Two-sided bounds on the ionization energies of cis-1,2-dichloroethylene

cis-1,2-Dichloroethylene, C₂H₂Cl₂, has the SMILES Cl/C=C\Cl, whose order numbers its heavy atoms. It is held planar, with these (y, z) in Å and their images under y → −y: Cl1 (1.62, −1.25), C2 (0.67, 0.16), H on C2 (1.22, 1.09). Ĥ is the Coulomb Hamiltonian of 24 electrons (24 more are frozen) in 14 orbitals: 6a₁² 6b₂² 7a₁² 7b₂² 8a₁² 9a₁² 8b₂² 2b₁² 2a₂² 10a₁² 9b₂² 3b₁² of Hartree–Fock (RHF) in cc-pVDZ, and the lowest 2 of the 6 virtual combinations closest to the STO-3G space. Its rounded integrals define a finite-basis problem, not the continuum one. Energies are in eV, with totals counted from E(RHF) = −995.878 Eh. The Fock levels are 6a₁ −32.71, 6b₂ −31.03, 7a₁ −27.10, 7b₂ −21.32 (26% on H), 8a₁ −19.02, 9a₁ −16.81, 8b₂ −15.12, 2b₁ −14.94, 2a₂ −13.29, 10a₁ −12.79, 9b₂ −12.37, 3b₁ −9.82, 3a₂ 6.52 and 11a₁ 8.51. Percentages are uncertified weights of orbitals on atoms (all H together) and, below, of vectors in excitations i → a of the RHF determinant (only the largest are listed).

ψ is the lowest of 857 ¹A₁ states (in C₂v). Bound the vertical ionization energies I₁ ≤ I₂ ≤ …, counted within each symmetry, to ²B₁, ²B₂ and ²A₁ states of C₂H₂Cl₂⁺ in the same orbitals, with trial spaces of up to n + 1 holes and n particles (1h, 2h1p, …) and sharp floors under higher levels. Bounds are rounded outwards. Widths are taken from the printed bounds; other table entries, intermediate steps and diagnostics use unrounded values.

As exceptions, the intervals for I + ε and comparisons between bounds come from the printed numbers. In the tables, the Ritz value θ₁ is an upper bound, and so is rounded up.

A converged Temple bound fixes ψ's energy at −1.1213. Counted from there, Ritz values θ_j are upper bounds on I_j. Let W be the Gram matrix of their residuals, with W₁₁ = σ₁². Let β_m be level m + 1, rounded down after an untimed diagonalization and proved by a Cholesky factorization, so that I_(m+1) ≥ β_m. If θ_m < β_m, the eigenvalues of the m×m matrix θ_j δ_jk − W_jk/√((β_m − θ_j)(β_m − θ_k)) are lower bounds on I₁ to I_m (Lehmann; Temple for m = 1).

²B₁ has 4730 states, beginning with 95% 3b₁ hole, 88% 2b₁ hole, 75% 2a₂ 3b₁ → 3a₂ and 81% 10a₁ 3b₁ → 11a₁, and β₁ = 14.15, β₂ = 19.16 and β₃ = 20.73. The bare 3b₁ hole has θ = 9.822 + 1.121, and 40% of its variance is from 2h1p terms; its largest part is 13% 9a₁ 2b₁ → 11a₁. At 2h1p, θ₁ = 10.263, θ₂ = 15.009, W₁₁ = 24.00, W₂₂ = 26.49 and |W₁₂| = 7.005. Temple gives I₁ ≥ 10.263 − 24.00/(14.15 − 10.263) ≈ 4.08. For m = 2 the diagonal is 10.263 − 24.00/8.897 = 7.57 and 15.009 − 26.49/4.151 = 8.63, and the coupling 7.005/√(8.897×4.151) = 1.15, so I₁ ≥ 6.82 and I₂ ≥ 9.36.
space | size | ms | θ₁ | σ₁ | I₁ ≥ (m = 1) | I₁ ≥ (m = 2) | I₁ ≥ (m = 3) | I₂ without β₁
1h | 2 | 35 | 10.95 | 6.26 | −1.27 | 2.38 | – | [6.40, 16.07]
2h1p | 74 | 60 | 10.27 | 4.90 | 4.08 | 6.82 | −16.77 | [9.36, 15.01]
3h2p | 704 | 93 | 9.65 | 1.07 | 9.39 | 9.52 | 9.50 | [13.78, 14.21]
4h3p | 2624 | 1900 | 9.631 | 0.538 | 9.566 | 9.599 | 9.603 | [14.096, 14.166]
At 4h3p, m = 3 is 2.3 times as tight as Temple. At 2h1p, m = 3 is 4.4 times looser than Temple.

²B₂ has 4804 states, beginning with 92% 9b₂ hole, 92% 8b₂ hole, 85% 10a₁ 3b₁ → 3a₂ and 81% 7b₂ hole, and β₁ = 14.28, β₂ = 17.75 and β₃ = 19.73. The bare 9b₂ hole has θ = 12.365 + 1.121, and 28% of its variance is from 2h1p terms; its largest part is 14% 9b₂ 3b₁² → 3a₂². At 3h2p, Temple gives I₁ ≥ 11.785 − 1.426²/(14.28 − 11.785) ≈ 10.96.
space | size | ms | θ₁ | σ₁ | I₁ ≥ (m = 1) | I₁ ≥ (m = 2) | I₁ ≥ (m = 3) | I₂ without β₁
1h | 4 | 70 | 13.49 | 6.79 | −44.70 | −18.00 | – | [2.68, 16.24]
2h1p | 76 | 66 | 12.80 | 5.65 | −8.72 | 4.22 | −5.55 | [8.14, 15.21]
3h2p | 700 | 110 | 11.79 | 1.43 | 10.96 | 11.44 | 11.52 | [13.69, 14.33]
4h3p | 2620 | 2100 | 11.758 | 0.812 | 11.496 | 11.647 | 11.675 | [14.194, 14.292]
At 4h3p, m = 3 is 3.2 times as tight as Temple.

²A₁ has 4846 states, beginning with 92% 10a₁ hole, 90% 9a₁ hole, 79% 9b₂ 3b₁ → 3a₂ and 82% 8a₁ hole, and β₁ = 15.99, β₂ = 17.35 and β₃ = 17.55. The bare 10a₁ hole has θ = 12.788 + 1.121, and 29% of its variance is from 2h1p terms; its largest part is 14% 10a₁ 3b₁² → 3a₂². At 2h1p, Temple gives I₁ ≥ 13.157 − 5.642²/(15.99 − 13.157) ≈ 1.92.
space | size | ms | θ₁ | σ₁ | I₁ ≥ (m = 1) | I₁ ≥ (m = 2) | I₁ ≥ (m = 3) | I₂ without β₁
1h | 5 | 54 | 13.91 | 6.87 | −8.78 | – | – | ≤ 17.94
2h1p | 77 | 63 | 13.16 | 5.64 | 1.92 | −36.76 | – | [5.56, 16.87]
3h2p | 706 | 89 | 12.16 | 1.47 | 11.58 | 11.73 | – | [14.50, 16.04]
4h3p | 2647 | 2300 | 12.13 | 0.801 | 11.95 | 11.99 | 12.00 | [15.70, 16.01]
At 4h3p, m = 3 is 1.4 times as tight as Temple. At 2h1p, m = 2 is 4.4 times looser than Temple.

The best bounds, including those from β, compare with Koopmans' theorem (ε is the Fock level, as rounded) as follows, for the distinct tabulated levels enclosed to within 2 eV:
state | largest part | I | width/I | Koopmans' −ε | I + ε
1 ²B₁ | 95% 3b₁ hole | [9.603, 9.631] | 0.29% | 9.82 | [−0.217, −0.189]
1 ²B₂ | 92% 9b₂ hole | [11.675, 11.758] | 0.71% | 12.37 | [−0.695, −0.612]
1 ²A₁ | 92% 10a₁ hole | [12.00, 12.13] | 1.1% | 12.79 | [−0.79, −0.66]
2 ²B₁ | 88% 2b₁ hole | [14.15, 14.166] | 0.11% | 14.94 | [−0.790, −0.774]
2 ²B₂ | 92% 8b₂ hole | [14.28, 14.292] | 0.084% | 15.12 | [−0.840, −0.828]
2 ²A₁ | 90% 9a₁ hole | [15.99, 16.01] | 0.12% | 16.81 | [−0.82, −0.80]